How much do the electrons of Gd²¹⁺ repel?

Gd²¹⁺ (technetium-like gadolinium) has 43 electrons and a fixed nucleus, with H = Σᵢ(−½∇ᵢ² − 64/rᵢ) + W (continuum, nonrelativistic, atomic units), where W sums 1/rᵢⱼ over 903 pairs. Bound ⟨W⟩ and ⟨Σ1/rᵢ⟩ in an exact ground state, of energy E.

Bounds are rounded outwards (lower ones down, upper ones up). The gap and percentages come from the printed numbers.

The Hartree–Fock determinant [Kr] 4d⁷ ⁴F gives E ≤ −10645. So for any number t, a lower bound L on H + tW gives, in the ground state, t⟨W⟩ ≥ L − E ≥ L + 10645. Smearing the 43 electrons to Gaussians of width s lowers their repulsion, and their difference from a screening charge (charges q shaped like exp(−r²/a²)) has a positive Coulomb energy. Dropping that square gives Onsager's inequality W ≥ Σᵢu(rᵢ) − D, with u(r) = maxₛ[Σq erf(r/√(a² + s²))/r − 1/(√(2π)s)] and D = ΣΣqq′/√(π(a² + a′²)). That leaves independent electrons, whose lowest levels we add up. At t = 0, (q, a) = (1.7, 0.023), (5.6, 0.066), (16.4, 0.17), (19.2, 0.47) gives D ≤ 3133.90 (the unrounded sum of self-energies near 50.1, 190, 631, 313 and cross terms near 154, 183, 78.3, 568, 256, 711). At a few radii, with one term for each Gaussian and the smeared electron's self-energy last, adding the terms as rounded:

r | best s | u(r) | screened charge 64 − ru
0.01 | 0.016 | 66 + 92 + 108 + 46 − 25 = 287 | 61.1
0.02 | 0.018 | 57 + 90 + 108 + 46 − 22 = 279 | 58.4
0.05 | 0.027 | 32.4 + 76.0 + 104.6 + 45.8 − 14.8 = 244.0 | 51.8
0.1 | 0.042 | 16.9 + 52.0 + 95.2 + 45.2 − 9.5 = 199.8 | 44.0
0.2 | 0.070 | 8.5 + 27.9 + 71.8 + 43.0 − 5.7 = 145.5 | 34.9
0.5 | 0.17 | 3.40 + 11.20 + 32.69 + 32.37 − 2.35 = 77.31 | 25.3
1 | 0.38 | 1.70 + 5.60 + 16.39 + 18.83 − 1.05 = 41.47 | 22.5

Lower bounds on the filled levels of −½∇² − 64/r + u are 1s² −1774.63, 2s² −305.82, 2p⁶ −293.56, 3s² −86.30, 3p⁶ −80.61, 3d¹⁰ −69.70, 4s² −33.33, 4p⁶ −30.95, 4d⁷ −26.61, so E ≥ −7714.15 − 3133.90 ≥ −10849. That gap, 204 or 1.9% of the upper bound's size, gets divided by t, so t can't be small, while a large t distorts the atom.

The ground state's kinetic energy is |E| (virial theorem), so rescaling it gives the sharper 2|E| − t⟨W⟩ ≤ 2√(|E||L|). As |E| − √(|E||L|) grows with |E| here, 10645 may stand for |E|. The table shows both versions.

t | L | ⟨W⟩, plain | ⟨W⟩, rescaled
−1 | −14208 | ≤ 3563 | ≤ 3307
−0.95 | −14019 | ≤ 3552 | ≤ 3308
−0.7 | −13102 | ≤ 3510 | ≤ 3328
−0.5 | −12410 | ≤ 3530 | ≤ 3395
−0.3 | −11756 | ≤ 3704 | ≤ 3612
−0.15 | −11291 | ≤ 4307 | ≤ 4244
0.1 | −10566 | ≥ 790 | ≥ 791
0.2 | −10294 | ≥ 1755 | ≥ 1769
0.3 | −10033 | ≥ 2040 | ≥ 2070
0.5 | −9547 | ≥ 2196 | ≥ 2255
0.7 | −9124 | ≥ 2172 | ≥ 2256
1 | −8612 | ≥ 2033 | ≥ 2140

At t = −1, the repulsion is gone, and L = −64²(2/2 + 8/8 + 18/18 + 15/32). Hence ⟨W⟩ ≤ 2(10645 − √(10645 × 14208))/(−1) ≤ 3307.

At t = 0.7, with u and D multiplied by 1.7, (q, a) = (2.2, 0.026), (7, 0.081), (18.5, 0.25), (10.9, 1) gives 1.7D ≤ 3715.83 (the unrounded sum of self-energies near 126, 410, 928, 80.6 and cross terms near 347, 311, 46.0, 945, 146, 375) and, per electron, the lower bounds 1s² −1654.93, 2s² −224.00, 2p⁶ −206.00, 3s² −35.21, 3p⁶ −28.28, 3d¹⁰ −15.27, 4s² −4.01, 4p⁶ −2.14, 7 at the edge of the continuum −0.01, so H + tW ≥ −5407.59 − 3715.83 ≥ −9124. Hence ⟨W⟩ ≥ 2(10645 − √(10645 × 9124))/0.7 ≥ 2256.

So 2256 ≤ ⟨W⟩ ≤ 3307, around the determinant's 3021. The width is 35% of that value and 5.2 times the energy gap, and rescaling removed 20% of the plain interval. The virial theorem also gives 64⟨Σ1/rᵢ⟩ = ⟨W⟩ + 2|E|, so ⟨Σ1/rᵢ⟩ is between (2256 + 21290)/64 ≥ 367 and (3307 + 21698)/64 ≤ 391. The determinant has 2 × 63.5 + 2 × 14.8 + 6 × 14.8 + 2 × 5.6 + 6 × 5.5 + 10 × 5.4 + 2 × 2.5 + 6 × 2.5 + 7 × 2.3 ≈ 380, subshell by subshell. The ratio of repulsion to nuclear attraction, ⟨W⟩/(⟨W⟩ + 2|E|), lies between 0.094 and 0.135.